Ground state of 16 particles with the inverse-cube repulsion 1/r³ in a hard-walled ball

16 identical classical particles are confined to the ball ρ ≤ 1 in 3 dimensions. Each of the 120 pairs adds v = 1/r³, with r the straight-line distance. Enclose the lowest energy E₀ over all configurations.

Bounds are rounded outwards (lower ones down, upper ones up). Gaps come from the printed bounds, and shares of the gap are rounded so that they add up.

The tangent in r² at r = 1.46 gives v ≥ 0.8033 − 0.22612r² (rounded outwards). All points lie in a ball of squared radius 1, so Σ_pairs r² ≤ 256, and E₀ ≥ 38.5.

The best of 600 numerical descents (point group T), with its particles grouped by ρ, and with distances and energies from the unrounded positions:
particles | ρ | nearest r | Σv within
16 | 1 | 0.83 to 0.94 | 72.5201
The total, verified and rounded up, gives E₀ ≤ 72.53.

Let K(x, x′) = Σ_m K_m(ρ, ρ′) P_m(cos γ), with Legendre polynomials of the angle γ at the centre. If each K_m is a positive semidefinite form in a few functions of ρ, then Σ_ij K, with i = j included, is a sum of squares. Subtracting it and sharing the one-body terms among the pairs gives E₀ ≥ 120 min [v − 2K(x, x′) + W(x) + W(x′)] with W = −K(x, x)/15. With functions adapted to the trial configuration above, a semidefinite program picks K at sampled positions, and the minimum is then bounded rigorously on small cells that cover all positions. Its dual, the relaxed optimum, is a pair distribution that no configuration need have. The table gives its (uncertified) particle count and mean ρ. Gaps are relative to 16a|v′(a)| = 84.3, with a = 0.829 the median nearest distance.
functions for m = 0, 1, … | relaxed optimum | lower bound | gap | seconds
2 1 1 | 16 at 1 | 51.6 | 25% | 6.4
3 2 1 1 1 | 16 at 1 | 69.05 | 4.1% | 5.4
4 3 2 2 1 1 1 | 16 at 1 | 71.48 | 1.2% | 6.3
5 3 3 2 2 1 1 1 1 | 16 at 1 | 71.49 | 1.2% | 5.1
5 4 3 3 2 2 2 1 1 1 1 0 1 | 16 at 1 | 71.72 | 0.96% | 6.2

A harmonic costs nothing on a thin shell where its own sum vanishes. On the trial's largest row, the unrounded angles give Σ_ij P_m(cos γ) = 0, 0, 0.32, 0.08, 0, 10.98, 70.11, 14.53, 3.83, 1.8, 1.18, 34.02 for m = 1 to 12. Of the best kernel's gap of 0.81 (with shares from unrounded values), 30% is the trial's Σ_ij K, led by m = 3 (21%) and m = 9 (6%). Passing from sampled positions to whole cells loses 1%, and the rest is pairs above the minimum.

In all, 71.72 ≤ E₀ ≤ 72.53, a gap of 0.96% against the tangent's 40%.